Rydberg blockade on a king's graph with vacancies (38 atoms), at detuning Δ = 3

38 atoms sit on a square grid of spacing 1 (dots are empty):
  1  2  3  .  4  5  6
  7  8  9 10 11 12 13
 14  .  . 15 16 17 18
 19 20 21 22 23  . 24
  .  .  . 25 26 27 28
 29 30 31 32 33  . 34
 35 36  . 37  .  . 38
A radius of 1.6 blockades 89 pairs. No such pair may be doubly excited. In units of half the Rabi frequency, H = −Σ σˣᵢ − Δk on the allowed configurations, where k counts excited atoms and Δ = 3. Bound the lowest energy E₀.

Bounds, including those on Hψ/ψ, ⟨k⟩ and the cliques' levels, are rounded outwards (lower ones down, upper ones up). Widths come from the printed bounds.

Keeping the blockade only inside the cliques {1,2,7,8}, {3,9}, {4,10,11}, {5,6,12,13}, {14,19,20}, {15,16,22,23}, {17,18,24}, {21}, {25,26,32,33}, {27,28,34}, {29,30,35,36}, {31,37}, {38} enlarges the space, which can only lower the energy. Each clique is then a superatom whose drive grows as √size, with lowest level −(3 + √(9 + 4×4))/2 = −4, −(3 + √(9 + 4×3))/2 > −3.792, −(3 + √(9 + 4×2))/2 > −3.562 and −(3 + √(9 + 4×1))/2 > −3.303, so E₀ ≥ −5×4 − 4×3.792 − 2×3.562 − 2×3.303 = −48.898. Keeping it inside the larger parts {1…19} and {20…38}, with 1536 and 2356 states, certified diagonalization gives E₀ ≥ −23.949 − 24.145 = −48.094.

Off-diagonal elements are ≤ 0, so E₀ ≥ min Hψ/ψ for any ψ > 0 (Barta). The N(k) configurations with k excitations leave at most F(k) atoms free to be excited. Take ψ = 1.26ᵏ. Then Hψ/ψ (last column) is lowest for an excited set that leaves the most free:
k | N | F | −k/1.26 − 3k − 1.26F ≥
0 | 1 | 38 | −47.88
1 | 38 | 36 | −49.16
2 | 614 | 33 | −49.17
3 | 5549 | 30 | −49.19
4 | 31,034 | 27 | −49.2
5 | 112,253 | 24 | −49.21
6 | 266,734 | 21 | −49.23
7 | 415,000 | 18 | −49.24
8 | 414,802 | 15 | −49.25
9 | 257,452 | 12 | −49.27
10 | 94,558 | 10 | −50.54
11 | 19,322 | 6 | −49.3
12 | 1962 | 4 | −50.57
13 | 72 | 0 | −49.32
So this ψ gives E₀ ≥ −50.57. From above, ψ = 4.7ᵏ weights the rows by N×22.09ᵏ, mostly k = 10 (4.2%), k = 11 (18.8%), k = 12 (42.2%) and k = 13 (34.2%). The unrounded weights give ⟨k⟩ ≥ 12.05362, so E₀ ≤ −(3 + 2/4.7)⟨k⟩ ≤ −41.29.

Now let ψ be any function of k. Barta gives E₀ ≥ −49.86 if every ratio r(k) = ψ(k+1)/ψ(k) has F(k)r(k) ≤ 49.86 − 3k − k/r(k−1). Rounding each down:
  r(0) = 49.86/38 → 1.312
  r(1) = (49.86 − 3 − 1/1.312)/36 → 1.28
  r(2) = (49.86 − 6 − 2/1.28)/33 → 1.281
  r(3) = (49.86 − 9 − 3/1.281)/30 → 1.283
  r(4) = (49.86 − 12 − 4/1.283)/27 → 1.286
  r(5) = (49.86 − 15 − 5/1.286)/24 → 1.29
  r(6) = (49.86 − 18 − 6/1.29)/21 → 1.295
  r(7) = (49.86 − 21 − 7/1.295)/18 → 1.303
  r(8) = (49.86 − 24 − 8/1.303)/15 → 1.314
  r(9) = (49.86 − 27 − 9/1.314)/12 → 1.334
  r(10) = (49.86 − 30 − 10/1.334)/10 → 1.236
  r(11) = (49.86 − 33 − 11/1.236)/6 → 1.326
  r(12) = (49.86 − 36 − 12/1.326)/4 → 1.202
and finally 49.86 − 39 − 13/1.202 ≈ 0.045 ≥ 0. This is a tridiagonal eigenproblem with squared off-diagonals (k+1)F(k) = 38, 72, 99, 120, 135, 144, 147, 144, 135, 120, 110, 72, 52. Rayleigh's upper bound replaces F(k) by its mean (k+1)N(k+1)/N(k), giving 38, 64.6, 81.3, 89.5, 90.4, 85.5, 76.2, 64.0, 50.3, 36.7, 24.7, 14.6, 6.20.

Barta's and Rayleigh's bounds, each optimized separately, with parameters counted after symmetry and widths relative to the 2.38 that driving provably gains below −39:
  ψ(k), from the two tridiagonal eigenvalues (13 parameters): [−49.86, −41.38], 356%
The larger parts do better from below, and narrow that to [−48.094, −41.38], 282%.

Elsewhere ψ(k) gives [−8.36, −7.49] at Δ = −4, [−22.54, −17.32] at Δ = 0, [−39.37, −30.38] at Δ = 2 and [−262.51, −260.31] at Δ = 20. For large Δ the ends approach −13Δ − 52/Δ and −13Δ − 6.20/Δ.